Bounds on the magnetization curve of the spin-1/2 Heisenberg antiferromagnet on the checkerboard lattice, J = (1, 1/2)

Spins 1/2 sit on the infinite checkerboard lattice (a square lattice with both diagonals in every other square). Its 2D cell has two sites (A1, A2), and A2(1,0) is A2 shifted by (1,0) cells. Each cell's six bonds form two symmetry classes:
class 1, J₁ = 1: A1–A2, A1–A2(1,0), A1–A2(0,1), A1–A2(1,1) (making a connected net)
class 2, J₂ = 1/2: A1–A1(0,1), A2–A2(1,0) (making chains)
H = Σ J Sᵢ·Sⱼ − h Σ Sᶻᵢ counts each bond once, with ħ = 1. Bound the ground-state energy per site e at every h ≥ 0, and the field h* at which all spins become polarized.

Decimal bounds and ranges are rounded outwards (lower ends down, upper ends up). Gaps come from the rounded bounds.

Let c₁, c₂ be the mean of ⟨S·S⟩ over each class, and m that of ⟨Sᶻ⟩. Then e = 2c₁ + (1/2)c₂ − hm. A piece with total spin T has Tᶻ ≤ T, so any rising line under its levels, plotted against T, is an operator inequality in Tᶻ. Averaged over the piece's symmetry copies, it holds for these means in any state. S₁, S₂, … are a piece's spins as listed, and a sum of spins shares its letter with its quantum number.

The bond A1–A2 has levels −3/4, 1/4 at T = 0, 1, so c₁ ≥ max[−3/4, 2m − 3/4].
The bond A1–A1(0,1) likewise gives c₂ ≥ max[−3/4, 2m − 3/4].
(a) On the triangle {A1, A2, A1(0,−1)}, T = S₁+S₂+S₃ gives S₁·S₂ + S₁·S₃ + S₂·S₃ = (1/2)T(T+1) − 9/8. Its lowest level for each T is −3/4, 3/4 at T = 1/2, 3/2, and Tᶻ averages to 3m. So
  2c₁ + c₂ ≥ max[−3/4, (9/2)m − 3/2].
(b) On the bow tie {A1, A2, A2(1,0), A2(0,1), A2(1,1)}, K = S₂+S₃, L = S₄+S₅, M = K+L and T = S₁+M give 2S₁·M + S₄·S₅ + S₂·S₃ = T(T+1) − M(M+1) + (1/2)L(L+1) + (1/2)K(K+1) − 9/4. Its lowest level for each T is −5/2, −5/2, 5/2 at T = 1/2, 3/2, 5/2, and Tᶻ averages to 5m. So
  8c₁ + 2c₂ ≥ max[−5/2, 25m − 10].

Minimizing e under these, with c₁ ≤ 1/4, c₂ ≤ 1/4 and |m| ≤ 1/2, gives a broken line:
h | optimal c₁, c₂ | optimal m | e ≥
0 to 17/4 | −23/68, 7/68 | 7/34 | −5/8 − (7/34)h
above 17/4 | 1/4, 1/4 | 1/2 | 5/8 − (1/2)h
As e is concave in h, and its slope is at least −1/2, only the corners need proof, each by a positive combination of the inequalities:
  h = 0: e = (1/2)(4c₁ + c₂) ≥ −5/8
  h = 17/4: e = (c₁ − 2m) + (1/4)(4c₁ + 2c₂ − 9m) ≥ −3/4 − 3/4 = −3/2

Trial states give upper bounds. In the cone state the spins have azimuth 0° at A1, 180° at A2 in every cell, and one polar angle θ. So e ≤ −(3/8) sin²θ + (5/8) cos²θ − (1/2)h cos θ, which is least at cos θ = (1/4)h, up to 1.
State 1 has A1 down and the rest up: c₁ = −1/4, c₂ = 1/4 and m = 0, so e ≤ −3/8.
State 2 has all spins up: c₁ = 1/4, c₂ = 1/4 and m = 1/2, so e ≤ 5/8 − (1/2)h.

The pieces are added one at a time below. Gaps are relative to 0.375, the size of the trial energy at h = 0. The last column is what the inequalities allow once e is at most the trial energy, before that is rounded.
h | e ≥ from bonds | with (a) | with (b) | e ≤ | gap | m over its saturated value
0 | −1.875 | −0.875 | −0.625 | −0.375 (state 1) | 67% | ≤ 0.53
1 | −1.875 | −1.000 | −0.831 | −0.437 (cone) | 105% | ≤ 0.66
2 | −1.875 | −1.125 | −1.037 | −0.625 (cone) | 110% | ≤ 0.78
3 | −1.875 | −1.292 | −1.243 | −0.937 (cone) | 82% | 0.20 to 0.90
4 | −1.875 | −1.459 | −1.449 | −1.375 (state 2) | 20% | 0.37 to 1.00

Above h = 17/4 the lower bound equals the polarized state's energy, so h* ≤ 17/4. The cone is lower than that state up to h = 4. So 4.000 ≤ h* ≤ 4.250.